The best order of 6 unequal parallel dipoles in a linear harmonic trap

6 classical particles move on the x axis: 2 of kind A (moment q = 1, trap energy 0.5x²), 1 of kind B (moment q = 2, trap energy 0.5x²), 2 of kind C (moment q = 3, trap energy 0.5x²) and 1 of kind D (moment q = 6, trap energy 0.5x²). A pair at distance r adds qq′/r³. Find the order in the ground state, and enclose its energy E₀.

Bounds, including the cost of other orders, are rounded outwards (lower ones down, upper ones up), and the closest rival's energy down and its slack up. Percentages come from the printed bounds.

Clusters first. Write each trap energy as kx²/2. The k total 6, so Lagrange's identity bounds the trap energy below by Σ_pairs kk′r²/12, and each pair can be minimized alone.
pair | number | energy | best r | minimum
AA | 1 | (1/12)r² + 1/r³ | 1.783 | 0.4413
AB | 2 | (1/12)r² + 2/r³ | 2.048 | 0.5824
AC | 4 | (1/12)r² + 3/r³ | 2.221 | 0.6849
AD | 2 | (1/12)r² + 6/r³ | 2.551 | 0.9037
BC | 2 | (1/12)r² + 6/r³ | 2.551 | 0.9037
BD | 1 | (1/12)r² + 12/r³ | 2.93 | 1.1925
CC | 1 | (1/12)r² + 9/r³ | 2.766 | 1.0629
CD | 2 | (1/12)r² + 18/r³ | 3.178 | 1.4024
So E₀ ≥ 13.02. The sum of a triple's three such pair energies has the minimum (certified as below) AAB 2.042 (×1), AAC 2.253 (×2), AAD 2.700 (×1), BAC 2.591 (×4), BAD 3.082 (×2), CAC 2.836 (×2), CAD 3.362 (×4), CBC 3.622 (×1), CBD 4.247 (×2), CCD 4.917 (×1). Each pair lies in 4 triples, and dividing the total by 4 gives E₀ ≥ 15.48. The 15 clusters of 4, divided by 6, give 18.29. The 6 clusters of 5, divided by 4, give 21.21.

In a fixed order each pair energy is convex in x′ − x, so it lies above its tangent at trial positions, a constant force 3qq′/r⁴. The particles then decouple. With G the net force on one from the others, minimizing kx²/2 − Gx gives E ≥ E_trial − Σ (kx − G)²/(2k) for that whole order. Take CCAABD at −3.37, −1.66, −0.45, 0.47, 1.57, 3.43. For each later particle, a row gives the distance, the pair energy and the force on that particle.
C₁ | 1.71, 1.7999, 3.1578 | 2.92, 0.1205, 0.1238 | 3.84, 0.053, 0.0414 | 4.94, 0.0498, 0.0302 | 6.8, 0.0572, 0.0253
C₂ | 1.21, 1.6934, 4.1986 | 2.13, 0.3104, 0.4372 | 3.23, 0.1781, 0.1654 | 5.09, 0.1365, 0.0804
A₃ | 0.92, 1.2842, 4.1876 | 2.02, 0.2426, 0.3604 | 3.88, 0.1027, 0.0794
A₄ | 1.1, 1.5026, 4.0981 | 2.96, 0.2314, 0.2345
B₅ | 1.86, 1.8648, 3.0078
particle | G | kx | slack
C₁ | −3.3785 | −3.37 | 3.61×10⁻⁵
C₂ | −1.7238 | −1.66 | 0.00204
A₃ | −0.305 | −0.45 | 0.0105
A₄ | 0.3336 | 0.47 | 0.00930
B₅ | 1.6463 | 1.57 | 0.00291
D₆ | 3.4274 | 3.43 | 3.38×10⁻⁶
The rows' pair energies sum to 2.0804 + 2.3184 + 1.6295 + 1.734 + 1.8648, and the trap adds 14.3829. The minimum for CCAABD is therefore in [23.985, 24.011].

trial for CCAABD | lower | upper | gap/E₀
equal spacing 1.4 from −3.5, matched to the equilibrium | −72 | 29 | 421%
equilibrium rounded to 0.1 | 22.2 | 24.1 | 7.9%
equilibrium rounded to 0.01 | 23.985 | 24.011 | 0.11%
equilibrium rounded to 0.001 | 24.009530 | 24.009607 | 0.00032%
Measured from the final upper bound, the cluster bounds leave 46%, 36%, 24% and 12%.

The closest rival, CBAACD, taken at −3.24, −1.67, −0.57, 0.35, 1.56, 3.57, has the unbalanced forces −0.03, −0.039, 0.159, −0.114, −0.016, 0.04, so it can't go below its energy less its slack, 24.143 − 0.022 = 24.121. Certifying all 90 orders (up to reflection) at their equilibria, in interval arithmetic, took 0.09 s. The table has the lowest 14 and the highest two.
rank | order | spacings | E, at least
1 | CCAABD | 1.71, 1.21, 0.92, 1.10, 1.86 | 24.009603
2 | CBAACD | 1.57, 1.10, 0.92, 1.21, 2.02 | 24.142
3 | CCABAD | 1.71, 1.22, 1.08, 1.11, 1.64 | 24.269
4 | CCBAAD | 1.70, 1.41, 1.07, 0.95, 1.63 | 24.419
5 | CABACD | 1.37, 1.10, 1.07, 1.21, 2.01 | 24.519
6 | CBACAD | 1.57, 1.11, 1.18, 1.22, 1.65 | 24.533
7 | CACABD | 1.38, 1.21, 1.18, 1.11, 1.85 | 24.611
8 | CBCAAD | 1.57, 1.40, 1.18, 0.95, 1.63 | 24.645
9 | CAABCD | 1.37, 0.94, 1.06, 1.40, 2.01 | 24.744
10 | CAACBD | 1.37, 0.94, 1.17, 1.41, 1.86 | 24.864
11 | BCAACD | 1.55, 1.21, 0.92, 1.21, 2.01 | 24.904
12 | CACBAD | 1.37, 1.21, 1.37, 1.10, 1.63 | 25.03
13 | CABCAD | 1.37, 1.10, 1.37, 1.22, 1.64 | 25.07
14 | BCACAD | 1.54, 1.22, 1.18, 1.22, 1.64 | 25.33
89 | ABDCCA | 1.16, 1.60, 1.72, 1.50, 1.27 | 32.87
90 | ABCDCA | 1.17, 1.36, 1.72, 1.75, 1.27 | 33.02
The first equilibrium's energy is at most 24.009604. So 24.009603 ≤ E₀ ≤ 24.009604, and the ground state is CCAABD. Any inequivalent order costs at least 0.13 more, about 0.54% of E₀.